Bounds on the lowest ²Σg⁺ and ⁴Σu⁺ levels of CH₂⁵⁺ (line, R = 1.5 bohr)

Three electrons move in the continuum around fixed nuclei: H(1), C and H(2) lie on a line in that order, with spacing R, where R = 1.5. In atomic units Ĥ = h₁ + h₂ + h₃ + 1/r₁₂ + 1/r₁₃ + 1/r₂₃, with h = −∇²/2 − 1/r_H(1) − 6/r_C − 1/r_H(2). Energies omit the nuclear repulsion, 2·6/1.5 + 1/3 ≈ 8.333. The point group is D∞h, of whose rotations about the z axis only multiples of 45° are used to sort the states. In each of the sectors ²Σg⁺ (totally symmetric) and ⁴Σu⁺ (transforming like z), the levels are E₀ ≤ E₁ ≤ …, with each multiplet counted once. Enclose E₀.

Bounds are rounded outwards (lower ones and ρ down, upper ones up). Percentage gaps come from the printed numbers.

The simplest bound unites the centres. With the hydrogen-like g_A = −∇²/2 − 8/r_A, h = (1/8)g_H(1) + (3/4)g_C + (1/8)g_H(2), so dropping the repulsion and filling each g's shells gives at least −72 for doublets (1s² 2s) and −48 for quartets (1s 2s 2p). The states of h below −1.61 are counted by the eigenvalues above 1 of its Birman–Schwinger kernel. Expanding that in 1950 Sturmians, with a bound on the rest, shows that eigenvalue number 31 is at most 0.932, so there are only 30: 6×σg + 4×σu + 4×πu + 2×πg + 2×δg + δu + φu. Gaussian orbitals |i⟩ approximate those, and 3×σu + 2×πu + 4×σg + πg + δg more allow for correlation. Bounds on their residuals prove h ≥ Σ eᵢ|i⟩⟨i| − 1.61(1 − P), where P projects on all 45. These are the main ones used below, with their radius about the centre of charge, their mean inverse distance from each kind of centre (which shows where they sit) and their e:

orbital | √⟨r²⟩ | ⟨1/r_H(1)⟩ | ⟨1/r_C⟩ | e
1σg | 0.289 | 0.67 | 6.00 | −19.336
1σu | 0.947 | 0.79 | 1.45 | −6.037
2σg | 1.08 | 0.71 | 1.49 | −5.864
1πu | 0.889 | 0.62 | 1.53 | −5.741
3σg | 1.6 | 0.94 | 0.81 | −3.693
2σu | 1.8 | 0.86 | 0.86 | −3.424
1πg | 1.6 | 0.62 | 0.74 | −3.185
1δg | 1.7 | 0.50 | 0.73 | −2.977
4σg | 2.1 | 0.48 | 0.74 | −2.921
5σg | 3.0 | 0.46 | 0.47 | −1.961

Without repulsion a configuration has its bare energy, the sum of its e. Bazley's projection restores part of the repulsion: by Cauchy–Schwarz, 1/r₁₂ is at least the operator that is (Q r₁₂ Q)⁻¹ on a set Q of orbital pairs and 0 elsewhere. One use of it is to split Ĥ into pairs, as half the sum of hᵢ + hⱼ + 2/rᵢⱼ. Each term is then above −23.151 (³Σg⁺) as a triplet and −32.153 (¹Σg⁺) as a singlet. That gives (3/4)(−23.151 − 32.153) ≥ −41.478 for doublets, which have on average 3/2 pairs of each kind, and (3/2)(−23.151) ≥ −34.727 for quartets, whose three pairs are all triplets. With the three projected repulsions kept together, a state with an electron outside P is only known to lie above the other two electrons' bound plus that electron's −1.61. That is a ceiling on the bounds, at −35.312 − 1.61 = −36.922 for doublets and −24.146 − 1.61 = −25.756 for quartets. With all pairs in Q, the sectors with the lowest bounds are:

sector | lowest configuration | bare | configurations | E₀ ≥
²Σg⁺ | (1σg)² 2σg | −19.336 − 19.336 − 5.864 = −44.536 | 1890 | −39.065
²Σu⁺ | (1σg)² 1σu | −19.336 − 19.336 − 6.037 = −44.709 | 1808 | −39.019
²Πu | (1σg)² 1πu | −19.336 − 19.336 − 5.741 = −44.413 | 2635 | −38.571
²Πg | (1σg)² 1πg | −19.336 − 19.336 − 3.185 = −41.857 | 2483 | −37.194
²Δg | (1σg)² 1δg | −19.336 − 19.336 − 2.977 = −41.649 | 1940 | −37.017
⁴Σu⁺ | 1σg 1σu 2σg | −19.336 − 6.037 − 5.864 = −31.237 | 794 | −28.303
⁴Πu | 1σg 2σg 1πu | −19.336 − 5.864 − 5.741 = −30.941 | 1228 | −27.879
⁴Πg | 1σg 1σu 1πu | −19.336 − 6.037 − 5.741 = −31.114 | 1201 | −27.784
⁴Σg⁻ | 1σg (1πu)² | −19.336 − 5.741 − 5.741 = −30.818 | 590 | −27.388
⁴Σg⁺ | 1σg 2σg 3σg | −19.336 − 5.864 − 3.693 = −28.893 | 780 | −26.559

The next bare energies in ²Σg⁺ are (1σg)² 3σg at −42.365, (1σg)² 4σg at −41.593 and (1σg)² 5σg at −40.633. The next bare energies in ⁴Σu⁺ are 1σg 1σu 3σg at −29.066, 1σg 2σg 2σu at −28.624 and 1σg 1σu 4σg at −28.294. With Q limited to pairs of the lowest orbitals (41 s in all), the ceiling and the first two levels' bounds are:

orbitals | ²Σg⁺ ceiling | E₀ ≥ | E₁ ≥ | ⁴Σu⁺ ceiling | E₀ ≥ | E₁ ≥
2 | −37.537 | −41.792 | −39.621 | −26.811 | −30.159 | −28.626
3 | −37.461 | −39.776 | −39.545 | −26.688 | −28.548 | −28.264
5 | −37.456 | −39.767 | −39.540 | −25.897 | −28.548 | −27.981
7 | −37.443 | −39.747 | −38.755 | −25.844 | −28.490 | −27.154
13 | −37.440 | −39.741 | −38.752 | −25.842 | −28.484 | −27.153
18 | −37.419 | −39.682 | −38.127 | −25.839 | −28.455 | −26.662
30 | −37.408 | −39.659 | −38.115 | −25.828 | −28.435 | −26.649
36 | −37.312 | −39.513 | −37.991 | −25.793 | −28.369 | −26.592
45 | −36.922 | −39.065 | −37.578 | −25.756 | −28.303 | −26.538

For a normalized ψ of K symmetrized correlated Gaussians, λ = ⟨Ĥ⟩ is an upper bound and r = (Ĥ − λ)ψ is the residual. If λ < ρ ≤ E₁, then (Ĥ − E₀)(Ĥ − ρ) ≥ 0, which gives Temple's E₀ ≥ λ − ‖r‖²/(ρ − λ). Even with half its kinetic energy, h is certified to stay above −40. So with T the electrons' kinetic energy and any s > 0, Ĥ + c ≥ (T + s)/2 for c = 120 + s/2. Dividing the product by Ĥ + c discounts the residual's short wavelengths, and gives the weighted bound E₀ ≥ λ − μ(ρ + c)/(ρ − λ) for a certified μ ≥ 2⟨r|(T + s)⁻¹|r⟩. Both norms are rounded up far enough to cover the rounding of λ.

²Σg⁺ has ρ = −37.58, s = 50 and c = 145:

K | λ | ‖r‖² | μ | Temple's bound | weighted bound | seconds
4 | −38.577 | 402 | 0.369 | −441.8 | −78.335 | 0.2
8 | −38.738 | 221 | 0.111 | −229.6 | −49.035 | 0.5
16 | −38.784 | 151 | 0.0389 | −164.2 | −42.255 | 1.1
32 | −38.801 | 81.4 | 0.00817 | −105.5 | −39.520 | 3.9
64 | −38.805 | 34.7 | 0.00152 | −67.2 | −38.939 | 14
128 | −38.8059 | 21.2 | 0.000237 | −56.1 | −38.8267 | 68
256 | −38.80602 | 15.1 | 4.03×10⁻⁵ | −51.2 | −38.80956 | 250

In the last row ρ − λ = 1.22602, so the weighted bound subtracts 4.03×10⁻⁵·107.42/1.22602 ≤ 0.00354.

⁴Σu⁺ has ρ = −26.538, s = 50 and c = 145:

K | λ | ‖r‖² | μ | Temple's bound | weighted bound | seconds
4 | −28.042 | 283 | 0.321 | −216.3 | −53.326 | 0.3
8 | −28.206 | 136 | 0.0754 | −109.8 | −33.561 | 0.8
16 | −28.260 | 103 | 0.0302 | −88.1 | −30.338 | 2.2
32 | −28.276 | 48.0 | 0.00806 | −55.9 | −28.826 | 6.4
64 | −28.281 | 32.1 | 0.00188 | −46.7 | −28.409 | 20
128 | −28.2821 | 15.9 | 0.000384 | −37.40 | −28.3082 | 64
256 | −28.28231 | 11.4 | 8.16×10⁻⁵ | −34.82 | −28.28786 | 220

In the last row ρ − λ = 1.74431, so the weighted bound subtracts 8.16×10⁻⁵·118.462/1.74431 ≤ 0.00555.

Here are the lower bounds together. In brackets is each one's gap to the best upper bound, relative to the ionization energy (the ion's ground energy, from a separate trial function, less this level's upper bound: −35.073 + 38.806 = 3.733 for ²Σg⁺) and the mean electron repulsion (2.706 for ⁴Σu⁺).

method | ²Σg⁺ | ⁴Σu⁺
united centres | −72 (889%) | −48 (729%)
bare | −44.536 (153%) | −31.237 (109%)
pairs | −41.478 (72%) | −34.727 (238%)
Bazley, 45 orbitals | −39.065 (6.9%) | −28.303 (0.76%)
Temple | −51.2 (332%) | −34.82 (242%)
weighted | −38.80956 (0.095%) | −28.28786 (0.21%)
E₀ ∈ | [−38.80956, −38.80602] | [−28.28786, −28.28231]

⁴Σu⁺ − ²Σg⁺ is in [10.51816, 10.52725], and the first row whose bound on ⁴Σu⁺ proves that order is "bare". Adding at least 8.333 for the centres puts ²Σg⁺ above −30.477, at least 2.370 above separated ground-state C⁴⁺ + H + H⁺ (at most −(6 − 5/16)² − 1/2 ≤ −32.847, by a screened 1s² trial function). With only ²Σu⁺ ≥ −39.019 from Bazley's projection, this does not prove ²Σg⁺ to be the lowest doublet. The lowest quartet is ⁴Σu⁺, as the same methods give ⁴Πu ≥ −27.879, ⁴Πg ≥ −27.784, ⁴Σg⁻ ≥ −27.388 and at least −26.559 in every other sector. The last trial functions have these means, which are not bounds (Σ runs over the electrons or their pairs, and equivalent centres are averaged):

state | kinetic energy | r₁₂ | Σ1/rᵢⱼ | Σ1/r_H(1) | Σ1/r_C
²Σg⁺ | 34.961 | 0.986 | 5.329 | 2.087 | 12.487
⁴Σu⁺ | 23.934 | 1.39 | 2.706 | 2.258 | 8.401